FH₄¹²⁺ as a trigonal bipyramid: a two-sided bound from Temple's inequality, with the next level bounded by Sturmians

An electron moves around these fixed nuclei, with positions (x, y, z) in bohr:
  1: charge 9 at (0.001, 0, 0)
  2: charge 1 at (−0.276, 0.16, 0)
  3: charge 1 at (−0.276, −0.16, 0)
  4: charge 1 at (−0.184, 0, 0.262)
  5: charge 1 at (−0.184, 0, −0.262)
E is the ground-state energy. In atomic units, without the constant repulsion between the nuclei, H = −∇²/2 + V, where V is the sum over the nuclei of −(charge)/(distance from the nucleus). Write Δ for ∇².
A variational calculation with many Gaussians gives E ≈ −53.05 (computed). It guides the search, but the proof does not rely on it. The task is to bound E from both sides, without a basis set. Proved bounds are rounded outwards at each step, and the window comes from the printed bounds.

Let E₁ be the next level among states that are even in y and z, as the lowest one is. On these states (H − E)(H − E₁) ≥ 0, as no level lies between. For a trial state with mean ⟨H⟩ < E₁ and variance σ² = ⟨H²⟩ − ⟨H⟩², that gives
  ⟨H⟩ − σ²/(E₁ − ⟨H⟩) ≤ E ≤ ⟨H⟩ (Temple's inequality).
E₁ may be replaced by a proved lower bound that is still above ⟨H⟩, but not by a variational estimate, which is too high. So first bound E₁ from below.

Let T = (k² − ∇²)/2. By the Birman–Schwinger principle, H has as many levels below −k²/2 as −kT⁻¹V has eigenvalues above k. For one nucleus of charge Z, that operator's eigenvalues are Z/n, and its eigenfunctions are the Sturmians of shell n, which are hydrogen-like orbitals that all have the exponent k. Keep the shells n ≤ N on each nucleus, and raise its other eigenvalues to Z/(N + 1). In the inner product ⟨f|T|g⟩, that gives
  −kT⁻¹V ≤ C + F,
where the number C is the sum of Z/(N + 1) over the nuclei, and F is the sum of Z(1/n − 1/(N + 1)) times the projection on each shell that is kept. F has finite rank, so its eigenvalues are those of a small matrix of the Sturmians' overlaps. These are polynomials times exponentials, such as (1 + kR) exp(−kR) for two 1s Sturmians a distance R apart. If C plus F's second largest eigenvalue on these states is at most k, then E₁ ≥ −k²/2. Each step tries one more shell on each group of nuclei, up to N = 3, and keeps the best if it gains enough. Here are the smallest such k, rounded up, as shells are added, where N is listed for the groups of nuclei {1}, {2, 3} and {4, 5}:
  N | size of the matrix | C | k | F's two largest eigenvalues | −k²/2, rounded down
  1, 1, 1 | 3 | 6.500 | 7.19 | 4.757, 0.690 | −26
One more step, not shown, raises the bound by less than 5% of its distance from the computed E, so it is not kept. At k = 7.19, the condition was verified in interval arithmetic, which proves E₁ ≥ −26.

Terms that are alike share a coefficient, and are written as sums:
  Σ is over all the nuclei
  Σ_A is over nucleus 1
  Σ_C is over nuclei 4 and 5
  Σ_K is over the pairs (1, 2) and (1, 3), 0.32 apart
  Σ_L is over the pairs (1, 4) and (1, 5), 0.32 apart
  Σ_M is over the pair (2, 3), 0.32 apart
  Σ_N is over the pairs (2, 4), (2, 5), (3, 4) and (3, 5), 0.32 apart
Inside a sum, a is the electron's distance from the first nucleus and b from the second. So |∇a| = 1 and Δa = 2/a, and c = ∇a·∇b is the cosine of the angle between the directions to the two nuclei. Also r² = x² + y² + z².

Now take ψ = P, with P a combination of Slater-like functions, so that Hψ = VP − ΔP/2. The variance is the mean square of Hψ/ψ − ⟨H⟩, the deviation of the local energy. The tables of regions show where that is large, but do not steer the search. Each round scans a fixed list of functions, with exponents and constants sized from the variational calculation, skipping any that are nearly combinations of those in use. Of the candidates that do not raise ⟨H⟩ too far, it keeps the one that gives the least σ². The others shown are sampled afterwards, favouring a low σ² or ⟨H⟩ but leaving out near-ties with the one kept. These rounds are only computed, and the last state is then treated rigorously.

Using the computed E, draw an exponent at random near 0.9√(−2E), and round it. Start with equal orbitals on all the nuclei, P = Σ(exp(−9a)).
Then ⟨H⟩ ≈ −33.5 and σ² ≈ 2100. Temple's correction is about 2100/7.5 ≈ 280.

Round 1. The variance comes from these regions:
  region | probability | share of σ² | mean deviation there
  within 0.1 of nucleus 1 | 5% | 7% | −50
  within 0.1 of nucleus 2 or 3 | 9% | 40% | 60
  within 0.1 of nucleus 4 or 5 | 8% | 42% | 60
  in between | 72% | 11% | −10
  over 0.3 from every nucleus | 6% | under 0.5% | −11
Some of the candidates have these Laplacians:
  f = Σ_N(exp(−9a)/(0.2 + b)), Δf = Σ_N((−18/(a(0.2 + b)) + 81/(0.2 + b) − 2/(b(0.2 + b)²) + 18c/(0.2 + b)² + 2/(0.2 + b)³) exp(−9a)).
  f = Σ_L(exp(−9a)/(0.5 + b)), Δf = Σ_L((−18/(a(0.5 + b)) + 81/(0.5 + b) − 2/(b(0.5 + b)²) + 18c/(0.5 + b)² + 2/(0.5 + b)³) exp(−9a)).
  f = Σ_A(exp(−9a)), Δf = Σ_A((81 − 18/a) exp(−9a)).
  f = Σ_K((a + b)² exp(−4.5a − 4.5b)), Δf = Σ_K((4(a + b)/a − 9(a + b)²/a + 4(a + b)/b − 9(a + b)²/b + 4(1 + c) − 36(1 + c)(a + b) + 40.5(1 + c)(a + b)²) exp(−4.5a − 4.5b)).
  f = Σ_K(exp(−9a)/(0.2 + b)), Δf = Σ_K((−18/(a(0.2 + b)) + 81/(0.2 + b) − 2/(b(0.2 + b)²) + 18c/(0.2 + b)² + 2/(0.2 + b)³) exp(−9a)).
With the coefficients that minimize σ² for each of the 90 candidates, the results include:
  function | its coefficient | ⟨H⟩ | σ²
  Σ_N(exp(−9a)/(0.2 + b)) | −0.11 | −35.21 | 2000
  Σ_L(exp(−9a)/(0.5 + b)) | 59 | −52.98 | 9.31
  Σ_A(exp(−9a)) | 110 | −52.89 | 7.72
  Σ_K((a + b)² exp(−4.5a − 4.5b)) | 70 | −33.79 | 430
  Σ_K(exp(−9a)/(0.2 + b)) | 65 | −52.38 | 74.8
Keep Σ_A(exp(−9a)). Rounded, P = Σ(exp(−9a)) + 100 Σ_A(exp(−9a)).
Then ⟨H⟩ ≈ −52.89 and σ² ≈ 7.7. Temple's correction is about 7.7/27 ≈ 0.29.

Round 2. The variance comes from these regions:
  region | probability | share of σ² | mean deviation there
  within 0.1 of nucleus 1 | 26% | 7% | −0.6
  within 0.1 of nucleus 2 or 3 | 1% | 4% | −4
  within 0.1 of nucleus 4 or 5 | 1% | 2% | −2.6
  in between | 67% | 71% | within ±0.05
  over 0.3 from every nucleus | 5% | 16% | 5
Some of the candidates have these Laplacians:
  f = Σ_L(a² exp(−9b)), Δf = Σ_L((6 − 18a²/b + 81a² − 36ac) exp(−9b)).
  f = Σ_K(exp(−9a)/(0.5 + b)), Δf = Σ_K((−18/(a(0.5 + b)) + 81/(0.5 + b) − 2/(b(0.5 + b)²) + 18c/(0.5 + b)² + 2/(0.5 + b)³) exp(−9a)).
  f = Σ_K(b² exp(−9a)), Δf = Σ_K((6 − 18b²/a + 81b² − 36bc) exp(−9a)).
  f = Σ_L(exp(−4.5a − 4.5b)), Δf = Σ_L((−9/a − 9/b + 40.5(1 + c)) exp(−4.5a − 4.5b)).
With the coefficients that minimize σ² for each of the 89 candidates, the results include:
  function | its coefficient | ⟨H⟩ | σ²
  Σ_L(a² exp(−9b)) | −4.3 | −52.896 | 7.33
  Σ_K(exp(−9a)/(0.5 + b)) | 19 | −53.015 | 2.38
  Σ_K(b² exp(−9a)) | −34 | −53.028 | 1.87
  Σ_L(exp(−4.5a − 4.5b)) | 2.9 | −52.893 | 7.38
Keep Σ_K(b² exp(−9a)). Rounded, P = Σ(exp(−9a)) + 100 Σ_A(exp(−9a)) − 30 Σ_K(b² exp(−9a)).
Then ⟨H⟩ ≈ −53.026 and σ² ≈ 1.9. Temple's correction is about 1.9/27 ≈ 0.070.

Round 3. The variance comes from these regions:
  region | probability | share of σ² | mean deviation there
  within 0.1 of nucleus 1 | 27% | 14% | 0.6
  within 0.1 of nucleus 2 or 3 | 1% | 11% | −2.5
  within 0.1 of nucleus 4 or 5 | 1% | 10% | −1.7
  in between | 67% | 63% | −0.2
  over 0.3 from every nucleus | 4% | 2% | 0.6
Some of the candidates have these Laplacians:
  f = Σ_K((a − b)² exp(−4.5a − 4.5b)), Δf = Σ_K((4(a − b)/a − 9(a − b)²/a − 4(a − b)/b − 9(a − b)²/b + 4(1 − c) + 40.5(1 + c)(a − b)²) exp(−4.5a − 4.5b)).
  f = Σ_L(exp(−15a − 15b)), Δf = Σ_L((−30/a − 30/b + 450 + 450c) exp(−15a − 15b)).
  f = x exp(−15√(0.05 + r²)), Δf = (225r²x/(0.05 + r²) + 15r²x/((0.05 + r²)√(0.05 + r²)) − 75x/√(0.05 + r²)) exp(−15√(0.05 + r²)).
  f = Σ_M(exp(−7.5a − 7.5b)), Δf = Σ_M((−15/a − 15/b + 112.5(1 + c)) exp(−7.5a − 7.5b)).
  f = Σ_C(a³ exp(−9a)), Δf = Σ_C((12a − 72a² + 81a³) exp(−9a)).
  f = Σ_N(exp(−4.5a − 4.5b)), Δf = Σ_N((−9/a − 9/b + 40.5(1 + c)) exp(−4.5a − 4.5b)).
With the coefficients that minimize σ² for each of the 88 candidates, the results include:
  function | its coefficient | ⟨H⟩ | σ²
  Σ_K((a − b)² exp(−4.5a − 4.5b)) | −13 | −53.032 | 1.61
  Σ_L(exp(−15a − 15b)) | no gain (meaning under about 1%)
  x exp(−15√(0.05 + r²)) | −360 | −53.034 | 1.21
  Σ_M(exp(−7.5a − 7.5b)) | 4.3 | −53.030 | 1.71
  Σ_C(a³ exp(−9a)) | no gain
  Σ_N(exp(−4.5a − 4.5b)) | 6.0 | −53.036 | 1.19
Keep Σ_N(exp(−4.5a − 4.5b)). Rounded, P = Σ(exp(−9a)) + 330 Σ_A(exp(−9a)) − 110 Σ_K(b² exp(−9a)) + 6 Σ_N(exp(−4.5a − 4.5b)).
Then ⟨H⟩ ≈ −53.036 and σ² ≈ 1.2. Temple's correction is about 1.2/27 ≈ 0.044.

Round 4. The variance comes from these regions:
  region | probability | share of σ² | mean deviation there
  within 0.1 of nucleus 1 | 27% | 23% | 0.3
  within 0.1 of nucleus 2 or 3 | 1% | 7% | −1.7
  within 0.1 of nucleus 4 or 5 | 1% | 6% | −1.1
  in between | 67% | 57% | −0.1
  over 0.3 from every nucleus | 4% | 7% | 0.1
Some of the candidates have these Laplacians:
  f = y² exp(−9√(0.05 + r²))/(0.05 + r²), Δf = (2/(0.05 + r²) − 63y²/((0.05 + r²)√(0.05 + r²)) − 14y²/(0.05 + r²)² + 81r²y²/(0.05 + r²)² + 45r²y²/((0.05 + r²)²√(0.05 + r²)) + 8r²y²/(0.05 + r²)³) exp(−9√(0.05 + r²)).
  f = Σ_N((a + b) exp(−4.5a − 4.5b)), Δf = Σ_N((2/a − 9(a + b)/a + 2/b − 9(a + b)/b − 18(1 + c) + 40.5(1 + c)(a + b)) exp(−4.5a − 4.5b)).
  f = Σ_K(exp(−7.5a − 7.5b)), Δf = Σ_K((−15/a − 15/b + 112.5(1 + c)) exp(−7.5a − 7.5b)).
  f = Σ_A(exp(−9a)/(0.5 + a)), Δf = Σ_A((−18/(a(0.5 + a)) + 81/(0.5 + a) − 2/(a(0.5 + a)²) + 18/(0.5 + a)² + 2/(0.5 + a)³) exp(−9a)).
  f = z² exp(−15√(0.05 + r²)), Δf = (2 + 225r²z²/(0.05 + r²) + 15r²z²/((0.05 + r²)√(0.05 + r²)) − 105z²/√(0.05 + r²)) exp(−15√(0.05 + r²)).
With the coefficients that minimize σ² for each of the 87 candidates, the results include:
  function | its coefficient | ⟨H⟩ | σ²
  y² exp(−9√(0.05 + r²))/(0.05 + r²) | −17 | −53.037 | 1.12
  Σ_N((a + b) exp(−4.5a − 4.5b)) | −44 | −53.040 | 0.963
  Σ_K(exp(−7.5a − 7.5b)) | 21 | −53.039 | 0.963
  Σ_A(exp(−9a)/(0.5 + a)) | 1.6 | −53.036 | 1.17
  x exp(−15√(0.05 + r²)) | −540 | −53.037 | 0.892
  z² exp(−15√(0.05 + r²)) | no gain
Keep x exp(−15√(0.05 + r²)). Rounded, P = Σ(exp(−9a)) + 220 Σ_A(exp(−9a)) − 50 Σ_K(b² exp(−9a)) + 3 Σ_N(exp(−4.5a − 4.5b)) − 540x exp(−15√(0.05 + r²)).
Then ⟨H⟩ ≈ −53.036 and σ² ≈ 0.91. Temple's correction is about 0.91/27 ≈ 0.034.
One more round finds a smaller σ², but it is below the search's preset floor on σ², so that state is not kept, and the search stops.

For the last state kept, integration with interval arithmetic on boxes, with separate bounds at the nuclei and far away, gives −53.0386 ≤ ⟨H⟩ ≤ −53.0329 and σ² ≤ 0.922. Temple's correction is at most 0.922/27.0 ≤ 0.0342, which proves −53.0728 ≤ E ≤ −53.0329, a window of 0.040.